Density-matrix bounds for KCCH as K–C1–C2 bends, (4e, 7o)

The model geometry is linear, with these bond lengths in Å: K–C1 2.58; C1–C2 1.24; C2–H 1.08. From there the angle K–C1–C2 is set to θ = 90°, 105°, 120°, 135°, 150°, 165° and 180°, the two arms turning rigidly. At each point H is the Coulomb Hamiltonian of 4 electrons in the 7 natural orbitals of a ¹A′ CASSCF/def2-SVP solution, with 14 inner orbitals (12 a′, 2 a″) kept full. This finite model is defined by its integrals in double precision, and its lower bounds say nothing about the continuum.

Orbitals at 165° (Cs labels; main atomic weights; outer means beyond the valence shells):
1 (a″): π(C1–C2); C2 2p 54%, C1 2p 46%
2 (a′): in-plane π(C1–C2); C2 2p 54%, C1 2p 45%
3 (a″): π*(C1–C2); C1 2p 53%, C2 2p 46%
4 (a′): in-plane π*(C1–C2); C1 2p 54%, C2 2p 46%
5 (a″), 6 (a′): outer
7 (a′): partly outer

E(θ) is H's lowest singlet eigenvalue, in millihartree (mEh) from −675.257 hartree. The correlation energy will mean its depth below the restricted Hartree–Fock solution of H that is reached from Φ, the closed-shell determinant of these orbitals with most weight in that state. How do the lower bounds hold up along this path, and do MP2 or coupled cluster fall below them?

Energy bounds are rounded outwards (lower ones down, upper ones up), and MP2, CCSD and CCSD(T) energies towards E. The bounds' gaps, and the percentages that follow, come from the printed numbers.

⟨H⟩ is linear in the one- and two-electron density matrices (the moments), so its minimum under conditions that every state obeys is a lower bound, here certified in interval arithmetic. The minimizing moments are called the optimum. With annihilators a, occupations n = a†a and their total N, ⟨B†B⟩ ≥ 0 for any linear combination B of monomials aa (D), a†a† (Q) or a†a (G). For aaa (T1) or a†aa (T2), the three-electron terms cancel in ⟨B†B + BB†⟩ ≥ 0. The moments are spin-invariant, and obey the sum rules ⟨X(N − 4)⟩ = ⟨XS_z⟩ = 0 for X = 1 or a†a.

Full CI gives the trial state Ψ (¹A′), which is numerically exact, so the gaps below are the lower bounds' own slack.
θ | natural occupations | weight of Φ | correlation energy | E ≤
90° | 1.94 1.94 0.06 0.05 0.01 0.01 0.00 | 0.94 | 76.9 | −74.276
105° | 1.94 1.94 0.06 0.05 0.01 0.01 0.00 | 0.94 | 77.3 | −77.249
120° | 1.94 1.94 0.06 0.06 0.01 0.01 0.00 | 0.94 | 77.9 | −78.152
135° | 1.93 1.93 0.06 0.06 0.01 0.01 0.00 | 0.94 | 78.5 | −78.652
150° | 1.93 1.93 0.06 0.06 0.01 0.01 0.00 | 0.94 | 79.0 | −79.224
165° | 1.93 1.93 0.06 0.06 0.01 0.01 0.00 | 0.94 | 79.3 | −79.770
180° | 1.93 1.93 0.06 0.06 0.01 0.01 0.00 | 0.94 | 79.4 | −79.999

Lower bounds, with each gap as a share of the correlation energy:
θ | DQ | DQG | DQG+T1 | DQG+T1+T2
90° | −256.9 (237%) | −77.08 (3.6%) | −76.58 (3.0%) | −74.547 (0.35%)
105° | −261.7 (239%) | −80.07 (3.6%) | −79.56 (3.0%) | −77.513 (0.34%)
120° | −265.1 (240%) | −80.99 (3.6%) | −80.46 (3.0%) | −78.415 (0.34%)
135° | −268.1 (241%) | −81.51 (3.6%) | −80.96 (2.9%) | −78.918 (0.34%)
150° | −270.7 (242%) | −82.09 (3.6%) | −81.53 (2.9%) | −79.496 (0.34%)
165° | −272.5 (243%) | −82.64 (3.6%) | −82.07 (2.9%) | −80.047 (0.35%)
180° | −273.1 (243%) | −82.87 (3.6%) | −82.30 (2.9%) | −80.278 (0.35%)
mean seconds | 0.1 | 0.2 | 0.4 | 2.2

Next is the DQG optimum, uncertified. An eigenvalue is the least value of a condition's mean square over B with coefficients of norm 1 (– if above −10⁻⁵).
θ | DQG gap | largest difference from Ψ's occupations | T1 eigenvalue | T2 eigenvalue | gap closed by T1
90° | 2.804 | 0.0066 | −0.0021 | −0.0031 | 18%
105° | 2.821 | 0.0066 | −0.0021 | −0.0032 | 18%
120° | 2.838 | 0.0066 | −0.0022 | −0.0032 | 19%
135° | 2.858 | 0.0066 | −0.0022 | −0.0033 | 19%
150° | 2.866 | 0.0066 | −0.0022 | −0.0033 | 20%
165° | 2.87 | 0.0067 | −0.0023 | −0.0034 | 20%
180° | 2.871 | 0.0067 | −0.0023 | −0.0034 | 20%

At 90°, Ψ has the leading weights |2200000⟩ 0.938, |1111000⟩ 0.021, |0220000⟩ 0.015 (digits are occupations of that point's natural orbitals, in order). The DQG optimum violates T1, for example on orbitals 1 [π(C1–C2)], 2 [in-plane π(C1–C2)], 3 [π*(C1–C2)], 4 [in-plane π*(C1–C2)] and 5 [outer]. Take B₁ = a₅↓a₅↑a₃↑, B₂ = a₄↓a₂↑a₁↑ and B₃ = a₃↑a₁↓a₁↑, with {B₁†, B₂} = 0 (braces are anticommutators).
rounded mean of | Ψ | DQG
{B₁†, B₁} = n₃↑n₅↑n₅↓ + (1−n₃↑)(1−n₅↑)(1−n₅↓) = 1 − n₃↑ − n₅↑ − n₅↓ + n₃↑n₅↑ + n₃↑n₅↓ + n₅↑n₅↓ | 0.96700 | 0.96477
{B₂†, B₂} = n₁↑n₂↑n₄↓ + (1−n₁↑)(1−n₂↑)(1−n₄↓) | 0.00754 | 0.00790
{B₃†, B₃} = n₁↑n₁↓n₃↑ + (1−n₁↑)(1−n₁↓)(1−n₃↑) | 0.00244 | 0.00245
{B₁†, B₃} = [n₃↑ + (1−n₃↑)]a†₅↑a†₅↓a₁↓a₁↑ = a†₅↑a†₅↓a₁↓a₁↑ | −0.04069 | −0.04613
{B₂†, B₃} = [n₁↑ + (1−n₁↑)]a†₂↑a†₄↓a₃↑a₁↓ = a†₂↑a†₄↓a₃↑a₁↓ | −0.00186 | −0.00224
For B = B₁ + 5B₂ + 17B₃, the last column gives ⟨B†B + BB†⟩ = 0.96477 + 25×0.00790 + 289×0.00245 − 34×0.04613 − 170×0.00224 = −0.07890, against 0.16100 in Ψ. Alone, this 3×3 block gains next to nothing.

At 165°, Ψ has the leading weights |2200000⟩ 0.935, |1111000⟩ 0.022, |0220000⟩ 0.017. The DQG optimum violates T2, for example on orbitals 1 [π(C1–C2)], 2 [in-plane π(C1–C2)], 3 [π*(C1–C2)] and 4 [in-plane π*(C1–C2)]. Take B₁ = a†₁↓a₂↑a₁↑ and B₂ = a†₄↓a₃↑a₁↑.
rounded mean of | Ψ | DQG
{B₁†, B₁} = n₁↑(1−n₁↓)n₂↑ + (1−n₁↑)n₁↓(1−n₂↑) = n₁↓ − n₁↑n₁↓ + n₁↑n₂↑ − n₁↓n₂↑ | 0.0081 | 0.0075
{B₂†, B₂} = n₁↑n₃↑(1−n₄↓) + (1−n₁↑)(1−n₃↑)n₄↓ | 0.0007 | −0.0001
{B₁†, B₂} = [n₁↑ + (1−n₁↑)]a†₂↑a†₄↓a₃↑a₁↓ = a†₂↑a†₄↓a₃↑a₁↓ | −0.0020 | −0.0026
The last column's −0.0001 for B₂ is already impossible, and the cross term makes it worse. For B = B₁ + 2B₂, ⟨B†B + BB†⟩ = 0.0075 − 4×0.0001 − 4×0.0026 = −0.0033, against 0.0029 in Ψ. Alone, this 2×2 block gains next to nothing.

That optimum also violates T1, for example on orbitals 1 [π(C1–C2)], 2 [in-plane π(C1–C2)], 3 [π*(C1–C2)], 4 [in-plane π*(C1–C2)] and 5 [outer]. Take B₁ = a₅↓a₅↑a₃↑, B₂ = a₄↓a₂↑a₁↑ and B₃ = a₃↑a₁↓a₁↑, with {B₁†, B₂} = 0.
rounded mean of | Ψ | DQG
{B₁†, B₁} = n₃↑n₅↑n₅↓ + (1−n₃↑)(1−n₅↑)(1−n₅↓) = 1 − n₃↑ − n₅↑ − n₅↓ + n₃↑n₅↑ + n₃↑n₅↓ + n₅↑n₅↓ | 0.9653 | 0.9628
{B₂†, B₂} = n₁↑n₂↑n₄↓ + (1−n₁↑)(1−n₂↑)(1−n₄↓) | 0.0076 | 0.0079
{B₃†, B₃} = n₁↑n₁↓n₃↑ + (1−n₁↑)(1−n₁↓)(1−n₃↑) | 0.0023 | 0.0022
{B₁†, B₃} = [n₃↑ + (1−n₃↑)]a†₅↑a†₅↓a₁↓a₁↑ = a†₅↑a†₅↓a₁↓a₁↑ | −0.0383 | −0.0437
{B₂†, B₃} = [n₁↑ + (1−n₁↑)]a†₂↑a†₄↓a₃↑a₁↓ = a†₂↑a†₄↓a₃↑a₁↓ | −0.0020 | −0.0026
For B = B₁ + 5B₂ + 17B₃, the last column gives ⟨B†B + BB†⟩ = 0.9628 + 25×0.0079 + 289×0.0022 − 34×0.0437 − 170×0.0026 = −0.1317, against 0.1778 in Ψ. Alone, this 3×3 block gains next to nothing.

At 180°, where the DQG gap is largest in mEh, Ψ has the leading weights |2200000⟩ 0.935, |1111000⟩ 0.022, |0220000⟩ 0.017. The DQG optimum violates T1, for example on orbitals 1, 2 [π(C1–C2)], 3, 4 [π*(C1–C2)] and 5 [outer]. Take B₁ = a₅↓a₅↑a₃↑, B₂ = a₄↓a₂↑a₁↑ and B₃ = a₃↑a₁↓a₁↑, with {B₁†, B₂} = 0.
rounded mean of | Ψ | DQG
{B₁†, B₁} = n₃↑n₅↑n₅↓ + (1−n₃↑)(1−n₅↑)(1−n₅↓) = 1 − n₃↑ − n₅↑ − n₅↓ + n₃↑n₅↑ + n₃↑n₅↓ + n₅↑n₅↓ | 0.9652 | 0.9627
{B₂†, B₂} = n₁↑n₂↑n₄↓ + (1−n₁↑)(1−n₂↑)(1−n₄↓) | 0.0076 | 0.0079
{B₃†, B₃} = n₁↑n₁↓n₃↑ + (1−n₁↑)(1−n₁↓)(1−n₃↑) | 0.0023 | 0.0022
{B₁†, B₃} = [n₃↑ + (1−n₃↑)]a†₅↑a†₅↓a₁↓a₁↑ = a†₅↑a†₅↓a₁↓a₁↑ | −0.0382 | −0.0436
{B₂†, B₃} = [n₁↑ + (1−n₁↑)]a†₂↑a†₄↓a₃↑a₁↓ = a†₂↑a†₄↓a₃↑a₁↓ | 0.0020 | 0.0026
For B = B₁ − 5B₂ + 17B₃, the last column gives ⟨B†B + BB†⟩ = 0.9627 + 25×0.0079 + 289×0.0022 − 34×0.0436 − 170×0.0026 = −0.1284, against 0.1811 in Ψ. Alone, this 3×3 block gains next to nothing.

MP2, CCSD (iterated from the CISD amplitudes) and CCSD(T) are floating-point values for the same H, on the restricted Hartree–Fock solution that Φ relaxes to.
θ | HOMO–LUMO gap (hartree) | MP2 | CCSD | CCSD(T)
90° | 0.69 | −61.0 | −72.53 | −73.70
105° | 0.69 | −63.9 | −75.55 | −76.66
120° | 0.70 | −64.7 | −76.49 | −77.55
135° | 0.69 | −65.2 | −77.03 | −78.03
150° | 0.69 | −65.7 | −77.64 | −78.59
165° | 0.69 | −66.3 | −78.20 | −79.12
180° | 0.69 | −66.5 | −78.44 | −79.35
All the values shown lie above the upper bounds, and so above E.

One point's lower bound and another's upper bound enclose E(90°) − E(180°), which the trial energies put at 5.723.
conditions | at least | at most | width over that
DQG | −77.08 − (−79.999) = 2.919 | −74.276 − (−82.87) = 8.594 | 99.2%
DQG+T1 | −76.58 − (−79.999) = 3.419 | −74.276 − (−82.30) = 8.024 | 80%
DQG+T1+T2 | −74.547 − (−79.999) = 5.452 | −74.276 − (−80.278) = 6.002 | 9.6%
Even the last rung cannot show that 180° is lower than 165°.